A donor in a parabolic well and a parallel magnetic field

The confinement has ω_x = 0.1, and B = 0.2 lies along z. In effective atomic units and without spin, H = ½(p + A)² + 0.005x² − 1/r, with A = (0, 0.2x, 0). Enclose E, the lowest level with odd parity under (x, y) → (−x, −y) and even parity under z → −z, in the 3D continuum.

Bounds, including intermediate ones, are rounded outwards (lower ones down, upper ones up). Gaps and percentages come from the printed numbers.

Expanded, H = H₀ − 1/r with H₀ = ½p² + 0.025x² + 0.2x p_y. Its normal modes have Ω⁴ − 0.05Ω² = 0, or Ω = 0 and 0.2236, and motion along z is free. So its spectrum in the sector starts at E₀ ≈ 0.1118.

By the diamagnetic inequality, 0.4985(p + A)² − 1/r ≥ −0.5/0.997. The rest of H is at least 0.0027, so E ≥ −0.4989. Giving 0.095p² to the attraction puts its level n = 2 at −0.125/0.19. Then H₀ − 0.095p² has Ω⁴ − 0.0405Ω² = 0, or Ω = 0 and 0.2012, so it's at least 0.1006. Together, E ≥ −0.5573. From above, the trial function r e^(−λr) with nℓ, m = 2p, −1 has ⟨H⟩ = 0.5λ² − 0.5λ − 0.1 + 0.075/λ², and λ = 0.8 gives E ≤ −0.0628.

To prove E ≥ ε, show that H − ε has no negative eigenvalue. For a share t of the kinetic energy, write H − ε = [t(p² + λ²)/2 − 1/r] + W. The bracket is diagonal in the Sturmians, which are Coulomb functions with the common exponent λ and ⟨1/r⟩ = 1. Its entries are tλn − 1, with n = radial nodes + ℓ + 1, so only the first few are negative. If W ≥ 0, then W ≥ WP(PWP)⁻¹PW for any projector P (Aronszajn), and with P on a few Sturmians that leaves a finite matrix.

Now P takes all Sturmians with n ≤ N. The upper bound is Rayleigh–Ritz's in the same shells, with its own λ, and both are checked in interval arithmetic.
N | functions | λ | t | lower | upper | gap/binding | seconds, given λ
2 | 2 | 1.9 | 0.2 | −0.27 | −0.080 | 0.80 | 0.03
3 | 4 | 1.7 | 0.19 | −0.174 | −0.095 | 0.33 | 0.02
4 | 10 | 1.5 | 0.2 | −0.148 | −0.116 | 0.13 | 0.03
6 | 28 | 1.5 | 0.2 | −0.1300 | −0.1248 | 0.022 | 0.03
8 | 60 | 1.5 | 0.2 | −0.12747 | −0.12634 | 0.0047 | 0.06
11 | 140 | 1.5 | 0.2 | −0.126792 | −0.126666 | 5.3e-4 | 0.2
15 | 336 | 1.5 | 0.19 | −0.1267058 | −0.1266989 | 2.9e-5 | 0.5
17 | 480 | 1.5 | 0.19 | −0.1267014 | −0.1266998 | 6.7e-6 | 1
With E₀ ≈ 0.111803399, the binding energy obeys 0.2385031 ≤ E₀ − E ≤ 0.2385048, and relative gaps use its lower end. The earlier lower bounds fall short of the best upper one by 156% (diamagnetic inequality) and 181% (shared kinetic energy).

Keeping only the lowest angular momenta, at N = 11 and the same λ, with t searched afresh:
max ℓ | its weight in ψ at N = 17 (uncertified) | lower | upper
1 | 0.9259 | −0.162 | −0.103
3 | 0.0684 | −0.1300 | −0.1236
5 | 0.0052 | −0.12746 | −0.12620
7 | 4.9e-4 | −0.12692 | −0.126601

The best Ritz function's moments (uncertified), with the first trial's in brackets, are ⟨1/r⟩ ≈ 0.342 (0.400), ⟨x²⟩ ≈ 4.09 (4.69), ⟨y²⟩ ≈ 6.43 (4.69), ⟨z²⟩ ≈ 3.70 (2.34) and ⟨L_z⟩ ≈ −0.784 (−1.00).

Other levels, bounded the same way:
sector | level | lower | upper | level − E ≥ | ≤
even m, even in z | 1 | −0.48588 | −0.48584 | −0.35919 | −0.35913
even m, odd in z | 1 | −0.07169 | −0.07166 | 0.05500 | 0.05505
odd m, odd in z | 1 | −0.00335 | −0.00304 | 0.12334 | 0.12367

Varying B:
B | E₀ | binding at least | at most
0.07 | 0.06103 | 0.17714 | 0.17715
0.14 | 0.08602 | 0.21131 | 0.21132
0.2 | 0.1118 | 0.23850 | 0.23851
0.28 | 0.1487 | 0.27054 | 0.27059